Order of two Bloch levels at X in a tetragonal lattice with space group P4₂cm

A particle in the infinite continuum has H = −∇² + V, with

V = 0.1 C₁ − 0.1 C₂ − 0.2 C₃ − 0.2 C₄
C₁ = cos x + cos y
C₂ = cos 2z
C₃ = sin 2z
C₄ = sin x sin y cos z

The coordinates are the phases bᵢ·r of the cell's reciprocal basis, so ∇² = ∂x² + ∂y² + 0.25∂z², with energies in units of ħ²b₁²/2m. Reciprocal vectors G = (h, j, l) have integer entries, and |G|² = h² + j² + 0.25l².

At Bloch vector k = (1/2, 0, 0), sector A is even under (x, y, z) → (−x, −y, z) and (−x, y, z + π). Sector B is even under (x, −y, z + π), and odd under (−x, y, z + π). Bound their lowest levels, E_A and E_B, and Δ = E_B − E_A.

Bounds are rounded outwards (lower ones down, upper ones up). Percentages, and bounds on Δ for this V, come from the printed numbers.

Term by term V ≥ −(0.1×2 + 0.1×1 + 0.2×1 + 0.2×1) = −0.7, and subdividing the cell proves V ≥ v = −0.455.

Sector A has symmetrized waves of kinetic energy 0.25, 1.25, 1.25, …, of which 15 are needed.

function | kinetic energy t | mean square
f₁ = cos(x/2) | 0.25 | 1/2
f₂ = cos(x/2) cos y | 1.25 | 1/4
f₃ = cos(x/2) cos 2z | 1.25 | 1/4
f₄ = cos(x/2) sin 2z | 1.25 | 1/4
f₅ = sin(x/2) sin y cos z | 1.5 | 1/8
f₆ = sin(x/2) sin y sin z | 1.5 | 1/8
f₇ = cos(3x/2) | 2.25 | 1/2
f₈ = cos(x/2) cos y sin 2z | 2.25 | 1/8
f₉ = cos(3x/2) sin 2z | 3.25 | 1/4
f₁₀ = sin(3x/2) sin y cos z | 3.5 | 1/8
f₁₁ = sin(3x/2) sin y sin z | 3.5 | 1/8
f₁₂ = sin(x/2) sin y sin 3z | 3.5 | 1/8
f₁₃ = cos(x/2) cos 4z | 4.25 | 1/4
f₁₄ = cos(x/2) sin 4z | 4.25 | 1/4
f₁₅ = sin(3x/2) sin y sin 3z | 5.5 | 1/8

C₁f₁ = (1/2) f₁ + f₂ + (1/2) f₇
C₂f₁ = f₃
C₃f₁ = f₄
C₄f₁ = (1/2) f₅ + (1/2) f₁₀
Vf₁ = 0.05 f₁ + 0.1 f₂ − 0.1 f₃ − 0.2 f₄ − 0.1 f₅ + 0.05 f₇ − 0.1 f₁₀
C₁f₄ = (1/2) f₄ + f₈ + (1/2) f₉
C₂f₄ = (1/2) f₁₄
C₃f₄ = (1/2) f₁ − (1/2) f₁₃
C₄f₄ = (1/4) f₆ + (1/4) f₁₁ + (1/4) f₁₂ + (1/4) f₁₅
Vf₄ = −0.1 f₁ + 0.05 f₄ − 0.05 f₆ + 0.1 f₈ + 0.05 f₉ − 0.05 f₁₁ − 0.05 f₁₂ + 0.1 f₁₃ − 0.05 f₁₄ − 0.05 f₁₅

So f₁ has energy θ = 0.25 + 0.05 = 0.3, and squared couplings (after normalization) w₂ = 0.1²/2 = 0.005, w₃ = 0.1²/2 = 0.005, w₄ = 0.2²/2 = 0.02, w₅ = 0.1²/4 = 0.0025, w₇ = 0.05² = 0.0025 and w₁₀ = 0.1²/4 = 0.0025. Orthogonal to f₁ and f₄, H ≥ t + v ≥ 1.25 − 0.455 = 0.795. So E = 0.2563 is a lower bound if the Schur complement of H − E on f₁ and f₄ is nonnegative. Each other function lowers that by at most the product of its couplings over t + v − E, which leaves 1/2 × [[a, b], [b, c]], with
a = 0.0437 − 0.01/0.5387 − 0.0025/0.7887 − 0.0025/1.5387 − 0.0025/2.7887 ≥ 0.01944
c = 0.52185 − 0.000625/0.7887 − 0.0025/1.5387 − 0.00125/2.5387 − 0.00125/2.7887 − 0.00625/3.5387 − 0.000625/4.7887 ≥ 0.51659
b = −0.1
As a > 0 and ac ≥ b², E_A ≥ 0.2563. From above, f₁ + u f₄ has energy (0.3 − 0.2 u + 0.65 u²)/(1 + 0.5 u²), and u = 0.2 gives E_A ≤ 0.2804.

Sector B starts at t = 0.25, 1.25, 1.25, …, of which 15 are needed.

function | t | mean square
g₁ = sin(x/2) | 0.25 | 1/2
g₂ = sin(x/2) cos y | 1.25 | 1/4
g₃ = sin(x/2) sin 2z | 1.25 | 1/4
g₄ = sin(x/2) cos 2z | 1.25 | 1/4
g₅ = cos(x/2) sin y sin z | 1.5 | 1/8
g₆ = cos(x/2) sin y cos z | 1.5 | 1/8
g₇ = sin(3x/2) | 2.25 | 1/2
g₈ = sin(x/2) cos y sin 2z | 2.25 | 1/8
g₉ = sin(3x/2) sin 2z | 3.25 | 1/4
g₁₀ = cos(3x/2) sin y sin z | 3.5 | 1/8
g₁₁ = cos(3x/2) sin y cos z | 3.5 | 1/8
g₁₂ = cos(x/2) sin y sin 3z | 3.5 | 1/8
g₁₃ = sin(x/2) sin 4z | 4.25 | 1/4
g₁₄ = sin(x/2) cos 4z | 4.25 | 1/4
g₁₅ = cos(3x/2) sin y sin 3z | 5.5 | 1/8

C₁g₁ = −(1/2) g₁ + g₂ + (1/2) g₇
C₂g₁ = g₄
C₃g₁ = g₃
C₄g₁ = (1/2) g₆ − (1/2) g₁₁
Vg₁ = −0.05 g₁ + 0.1 g₂ − 0.2 g₃ − 0.1 g₄ − 0.1 g₆ + 0.05 g₇ + 0.1 g₁₁
C₁g₃ = −(1/2) g₃ + g₈ + (1/2) g₉
C₂g₃ = (1/2) g₁₃
C₃g₃ = (1/2) g₁ − (1/2) g₁₄
C₄g₃ = (1/4) g₅ − (1/4) g₁₀ + (1/4) g₁₂ − (1/4) g₁₅
Vg₃ = −0.1 g₁ − 0.05 g₃ − 0.05 g₅ + 0.1 g₈ + 0.05 g₉ + 0.05 g₁₀ − 0.05 g₁₂ − 0.05 g₁₃ + 0.1 g₁₄ + 0.05 g₁₅

Here θ = 0.25 − 0.05 = 0.2, and w₂ = 0.1²/2 = 0.005, w₃ = 0.2²/2 = 0.02, w₄ = 0.1²/2 = 0.005, w₆ = 0.1²/4 = 0.0025, w₇ = 0.05² = 0.0025 and w₁₁ = 0.1²/4 = 0.0025. Keeping g₁ and g₃, with E = 0.1596 below 1.25 − 0.455:
a = 0.0404 − 0.01/0.6354 − 0.0025/0.8854 − 0.0025/1.6354 − 0.0025/2.8854 ≥ 0.01944
c = 0.5202 − 0.000625/0.8854 − 0.0025/1.6354 − 0.00125/2.6354 − 0.00125/2.8854 − 0.00625/3.6354 − 0.000625/4.8854 ≥ 0.51521
b = −0.1
As a > 0 and ac ≥ b², E_B ≥ 0.1596. From above, g₁ + u g₃ has energy (0.2 − 0.2 u + 0.6 u²)/(1 + 0.5 u²), and u = 0.2 gives E_B ≤ 0.1804.

So far −0.1208 ≤ Δ ≤ −0.0759, which already puts B lower. Now let P project on a sector's n functions of least kinetic energy, listed above or not. Ritz's upper bound ignores the rest. Schur's lower bound keeps the couplings to them, but lowers V to −0.455 among them. Aronszajn's lowers W = V + 0.455 ≥ 0 to WP(PWP)⁻¹PW, and also bounds the second level, which Temple's inequality needs.

sector | n | Ritz (upper) | Schur | Aronszajn | Temple | (upper − best lower)/splitting | time
A | 1 | 0.300 | 0.240 | 0.246 | 0.224 | 54% | 5 ms
A | 4 | 0.2709 | 0.2643 | 0.2645 | 0.2595 | 6.4% | 10 ms
A | 9 | 0.2669 | 0.2657 | 0.2657 | 0.2637 | 1.2% | 12 ms
A | 21 | 0.265894 | 0.265871 | 0.265871 | 0.265792 | 0.023% | 20 ms
A | 48 | 0.26587325 | 0.26587312 | 0.26587312 | 0.26587219 | 0.00013% | 10 ms
B | 1 | 0.200 | 0.148 | 0.153 | 0.136 | 47% | 5 ms
B | 4 | 0.1709 | 0.1649 | 0.1651 | 0.1608 | 5.8% | 5 ms
B | 9 | 0.1675 | 0.1662 | 0.1663 | 0.1640 | 1.2% | 5 ms
B | 21 | 0.166449 | 0.166427 | 0.166428 | 0.166349 | 0.021% | 6 ms
B | 48 | 0.16642978 | 0.16642964 | 0.16642964 | 0.16642864 | 0.00014% | 10 ms

Hence −0.09944361 ≤ Δ ≤ −0.09944334, and B is lower. Among all the levels at this k (uncertified), E_A is band 2 and E_B is band 1.

First-order perturbation theory gives Δ = −0.1. Second order gives 0.3 − 0.03/1 − 0.0025/1.25 − 0.0025/2 − 0.0025/3.25 ≈ 0.26598 for A, which is provably too high, by about 0.11% of |Δ|. For B it gives 0.2 − 0.03/1 − 0.0025/1.25 − 0.0025/2 − 0.0025/3.25 ≈ 0.16598, which is provably too low, by about 0.45% of |Δ|.

With λV in place of V, second order predicts Δ ≈ −0.1 λ.

λ | predicted | certified Δ
−1 | 0.100 | [0.0995, 0.0996]
0.25 | −0.0250 | [−0.0250, −0.0249]
0.5 | −0.0500 | [−0.0500, −0.0499]
1 | −0.100 | [−0.0995, −0.0994]
2 | −0.200 | [−0.196, −0.195]
4 | −0.400 | [−0.359, −0.358]